An organic radical with 8 nuclei, in a field

An electron spin 1/2 has H = 30 Sᶻ + Σ A S·I (model values, MHz) with 2 × ²H (I = 1, A = 12), 2 × ¹H (I = 1/2, A = 3) and 4 × ¹H (I = 1/2, A = 2). Bound the lowest energy E at M = Sᶻ + Σ Iᶻ = −7/2, 1/2 and 7/2.

Bounds are rounded outwards (lower ones down, upper ones up), and the pieces' minima and the coefficients in Hψ/ψ are rounded down. Gains and percentages come from the printed bounds.

A star of bonds has no sign problem, so by Perron–Frobenius each group's total spin K is maximal in the lowest state, K = (2, 1, 2). Give each a piece A S·K + βSᶻ − μm, with m = Sᶻ + Kᶻ. These sum to H − μM if Σβ = 30 + 2μ, and then E ≥ μM + the sum of their minima. Their lower Breit–Rabi levels are −A/4 − μm − ½√(A²(K+½)² + 2Aβm + β²), or AK/2 ± β/2 − μm in the stretched states m = ±(K+½). With μ = 0, β = (21, 5, 4) gives E ≥ −25.897 − 4.632 − 4.532 = −35.061 at every M.

Barta's bound is E ≥ min Hψ/ψ for any ψ > 0, with the off-diagonal elements made negative. View a group as 2K qubits with n up, and take ψ = Π zⁿ. To the diagonal energy, flip-flops add −Σ|A|z(2K − n)/2 with the electron up, and −Σ|A|n/(2z) with it down.

M = −7/2. The basis state Sᶻ = −1/2, Kᶻ = (0, −1, −2) gives E ≤ −(30 − 3×1 − 2×2)/2 = −11.5. With μ = −4.3 the minima are:
  A = 12, β = 20.2, at m = −3/2: −3 − 6.45 − ½√(30² − 727.2 + 20.2²) ≥ −21.501
  A = 3, β = 0.3, at m = −1/2: −0.75 − 2.15 − ½√(4.5² − 0.9 + 0.3²) ≥ −5.105
  A = 2, β = 0.9, at m = −3/2: −0.5 − 6.45 − ½√(5² − 5.4 + 0.9²) ≥ −9.209
So E ≥ −21.501 − 5.105 − 9.209 + 15.05 = −20.765. With z = (0.981, 0.141, 0.09), Hψ/ψ is at least:
  electron up, Σn = 1: −24.827 + 11.886n₁ + 1.711n₂ + 1.09n₃, least at (0, 0, 1): −23.737
  electron down, Σn = 2: 0.5 − 12.117n₁ − 12.139n₂ − 12.112n₃, least at (0, 2, 0): −23.778
So E ≥ −23.778 by Barta. Diagonalizing 9 states certifies [−20.3160, −20.3159], with ⟨Kᶻ⟩ ≈ (−0.33, −0.96, −1.97).

M = 1/2. The basis state Sᶻ = −1/2, Kᶻ = (2, 1, −2) gives E ≤ −(30 + 12×2 + 3×1 − 2×2)/2 = −26.5. With μ = −1.3 the minima are:
  A = 12, β = 12.4, at m = 3/2: −3 + 1.95 − ½√(30² + 446.4 + 12.4²) ≥ −20.416
  A = 3, β = 7, at m = −1/2: −0.75 − 0.65 − ½√(4.5² − 21 + 7²) ≥ −4.874
  A = 2, β = 8, at m = −3/2: −0.5 − 1.95 − ½√(5² − 48 + 8²) ≥ −5.652
So E ≥ −20.416 − 4.874 − 5.652 − 0.65 = −31.592. With z = (1.77, 2.5, 1), Hψ/ψ is at least:
  electron up, Σn = 5: −54.48 + 16.62n₁ + 5.25n₂ + 2n₃, least at (0, 1, 4): −41.23
  electron down, Σn = 6: 0.5 − 9.39n₁ − 2.1n₂ − 2n₃, least at (4, 2, 0): −41.26
So E ≥ −41.26 by Barta. Diagonalizing 25 states certifies [−29.6161, −29.6160], with ⟨Kᶻ⟩ ≈ (1.87, 0.76, −1.70).

M = 7/2. The basis state Sᶻ = −1/2, Kᶻ = (2, 1, 1) gives E ≤ −(30 + 12×2 + 3×1 + 2×1)/2 = −29.5. With μ = −0.6 the minima are:
  A = 12, β = 19, at m = 3/2: −3 + 0.9 − ½√(30² + 684 + 19²) ≥ −24.152
  A = 3, β = 4.8, at m = 1/2: −0.75 + 0.3 − ½√(4.5² + 14.4 + 4.8²) ≥ −4.248
  A = 2, β = 5, at m = 1/2: −0.5 + 0.3 − ½√(5² + 10 + 5²) ≥ −4.073
So E ≥ −24.152 − 4.248 − 4.073 − 2.1 = −34.573. With z = (4.47, 20.9, 31.8), Hψ/ψ is at least:
  electron up, Σn = 8: −297.68 + 32.82n₁ + 32.85n₂ + 32.8n₃, least at (4, 0, 4): −35.2
  electron down, Σn = 9: 0.5 − 7.343n₁ − 1.572n₂ − 1.032n₃, least at (4, 2, 3): −35.112
So E ≥ −35.2 by Barta. Diagonalizing 9 states certifies [−32.3368, −32.3367], with ⟨Kᶻ⟩ ≈ (1.93, 0.94, 1.08).

Each bound's distance from the upper end of E's enclosure, relative to that end's gain below the basis state. The last two bounds optimize a log ψ that is quadratic in the n's:
M | gain | pieces | Barta | quadratic, lower | quadratic, upper
−7/2 | 8.8159 | 5.1% | 39% | −20.3160 (<0.01%) | −20.3159 (<0.01%)
1/2 | 3.116 | 63% | 374% | −30.14 (17%) | −29.6085 (0.24%)
7/2 | 2.8367 | 79% | 101% | −32.3368 (<0.01%) | −32.3367 (<0.01%)